Casimir bounds for a Heisenberg magnet on an infinite decorated chain of five sites per cell

Site i has spin sᵢ and spin vector Sᵢ (ħ = 1). H is the sum of h over all shifts of the site numbers by multiples of 5. Enclose the ground-state energy per cell, e₀, for
  (a) h = 2S₁·S₂ + S₁·S₃ + 5S₁·S₄ + 2S₁·S₅ + S₁·S₆ + 2S₃·S₇ + S₄·S₁₀ + S₅·S₇ + 5S₅·S₈, with all spins 1/2
  (b) h = S₁·S₂ + S₁·S₃ + S₁·S₄ + S₁·S₅ + S₁·S₆ + S₃·S₇ + S₄·S₁₀ + S₅·S₇ + S₅·S₈, with all spins 3/2
  (c) h = S₁·S₂ + S₁·S₃ + S₁·S₄ + S₁·S₅ + S₁·S₆ + S₃·S₇ + S₄·S₁₀ + S₅·S₇ + S₅·S₈, with spin 3/2 on sites 1, 4 and 5; 1 on sites 2 and 3

(a) Giving each term its own lowest eigenvalue, e₀ ≥ −15. Larger blocks can do better, and the addition of angular momenta solves some of them. Translates of a term count as the same term.

If the spins of two groups of sites add up to p ≥ q, the scalar product of their spin vectors is at least −q(p + 1). Allowing stars (a site with some of its neighbours), write h as the sum of the left sides in
  3S₁·S₄ ≥ −3·(1/2)·(3/2) = −9/4
  2S₈·S₅ ≥ −2·(1/2)·(3/2) = −3/2
  S₁·(S₂ + S₄) ≥ −(1/2)·2 = −1
  (1/2)S₁·(S₂ + S₃ + S₄ + S₅) ≥ −(1/2)·(1/2)·3 = −3/4
  (1/2)S₆·(S₁ + S₇ + S₈ + S₉ + S₁₀ + S₁₁) ≥ −(1/2)·(1/2)·4 = −1
  2S₈·(S₅ + S₁₂) ≥ −2·(1/2)·2 = −2
  S₁₀·(S₄ + S₆ + S₁₂ + S₁₃) ≥ −(1/2)·3 = −3/2
The shared terms add up: 3 + 1 + 1/2 + 1/2 = 5 for S₁·S₄; 2 + 2 + 1 = 5 for S₅·S₈; 1 + 1/2 + 1/2 = 2 for S₁·S₂; 1/2 + 1/2 = 1 for S₁·S₃; 1/2 + 1/2 + 1 = 2 for S₁·S₅; (1/2)·2 = 1 for S₁·S₆. So e₀ ≥ −10. Allowing bipartite blocks (two groups with every bond between them) gains nothing.

For an upper bound, take the state, repeated every ten sites, with
  S₇ + S₈ (spin 1) and S₅ + S₁₂ (spin 1) coupled to spin 0, with scalar product −2
  the singlets S₁·S₄ = S₁₀·S₁₃ = S₆·S₉ = −3/4
In a group of sites at its largest spin p, Sᵢ acts as sᵢ/p times the group's spin, and an inner bond gives sᵢsⱼ. A bond between separate factors of the state gives ⟨Sᵢᶻ⟩⟨Sⱼᶻ⟩. Two cells give e₀ ≤ [5·(−3/4) − 1/2 + 5·(−1/2) + 5·(−3/4) + 2·(−1/2) + 5·(−3/4)]/2 = −61/8 = −7.625.

Hence −10 ≤ e₀ ≤ −7.625, a gap of 31% of the trial energy's depth below the spectrum's mean (at 0).

(b) Term by term, e₀ ≥ −135/4.

Allowing stars, write h as the sum of the left sides in
  (1/2)S₆·(S₁ + S₇ + S₈ + S₉ + S₁₀ + S₁₁) ≥ −(1/2)·(3/2)·10 = −15/2
  (1/2)S₇·(S₃ + S₅ + S₆) ≥ −(1/2)·(3/2)·(11/2) = −33/8
  (1/2)S₈·(S₅ + S₆ + S₁₂) ≥ −33/8
  (1/2)S₄·(S₁ + S₁₀) ≥ −(1/2)·(3/2)·4 = −3
  (1/2)S₁₀·(S₄ + S₆ + S₁₂ + S₁₃) ≥ −(1/2)·(3/2)·7 = −21/4
Here (1/2)·2 = 1 for S₁·S₆; 1/2 + 1/2 = 1 for S₁·S₂, S₁·S₃, S₁·S₄, S₁·S₅, S₃·S₇, S₅·S₇, S₅·S₈, S₄·S₁₀. So e₀ ≥ −24. Allowing bipartite blocks gains nothing.

For an upper bound, take the state, repeated every ten sites, with
  S₁ᶻ = S₁₀ᶻ = S₇ᶻ = S₈ᶻ = S₉ᶻ = −3/2, S₂ᶻ = S₃ᶻ = S₄ᶻ = S₅ᶻ = S₆ᶻ = 3/2
Two cells give e₀ ≤ [(−3/2)·(3/2) + (−3/2)·(3/2) + (−3/2)·(3/2) + (−3/2)·(3/2) + (−3/2)·(3/2) + (3/2)·(−3/2) + (3/2)·(−3/2) + (3/2)·(−3/2) + (3/2)·(−3/2) + (3/2)·(−3/2) + (3/2)·(−3/2) + (3/2)·(−3/2) + (3/2)·(−3/2) + (3/2)·(−3/2) + (−3/2)·(3/2) + (−3/2)·(3/2) + (−3/2)·(3/2) + (−3/2)·(3/2)]/2 = −81/4 = −20.25.

Hence −24 ≤ e₀ ≤ −20.25, a gap of 19% of the trial energy's depth below the spectrum's mean (at 0).

(c) Term by term, e₀ ≥ −27.

Allowing stars, write h as the sum of the left sides in
  (1/2)S₆·(S₁ + S₇ + S₈ + S₉ + S₁₀ + S₁₁) ≥ −(1/2)·(3/2)·9 = −27/4
  (1/2)S₇·(S₃ + S₅ + S₆) ≥ −(1/2)·1·5 = −5/2
  (1/2)S₈·(S₅ + S₆ + S₁₂) ≥ −5/2
  (1/2)S₄·(S₁ + S₁₀) ≥ −3
  (1/2)S₁₀·(S₄ + S₆ + S₁₂ + S₁₃) ≥ −(1/2)·(3/2)·6 = −9/2
Here (1/2)·2 = 1 for S₁·S₆; 1/2 + 1/2 = 1 for S₁·S₂, S₁·S₃, S₁·S₄, S₁·S₅, S₃·S₇, S₅·S₇, S₅·S₈, S₄·S₁₀. So e₀ ≥ −77/4 = −19.25. Allowing bipartite blocks gains nothing.

For an upper bound, take the state, repeated every ten sites, with
  S₁ᶻ = S₁₀ᶻ = S₉ᶻ = 3/2, S₂ᶻ = S₃ᶻ = −1, S₄ᶻ = S₅ᶻ = S₆ᶻ = −3/2, S₇ᶻ = S₈ᶻ = 1
Two cells give e₀ ≤ [(3/2)·(−1) + (3/2)·(−1) + (3/2)·(−3/2) + (3/2)·(−3/2) + (3/2)·(−3/2) − 1 + (−3/2)·(3/2) − 3/2 − 3/2 − 3/2 − 3/2 + (−3/2)·(3/2) + (−3/2)·(3/2) + (−3/2)·(3/2) − 1 + (3/2)·(−3/2) + (3/2)·(−1) + (3/2)·(−1)]/2 = −16.

Hence −19.25 ≤ e₀ ≤ −16, a gap of 20% of the trial energy's depth below the spectrum's mean (at 0).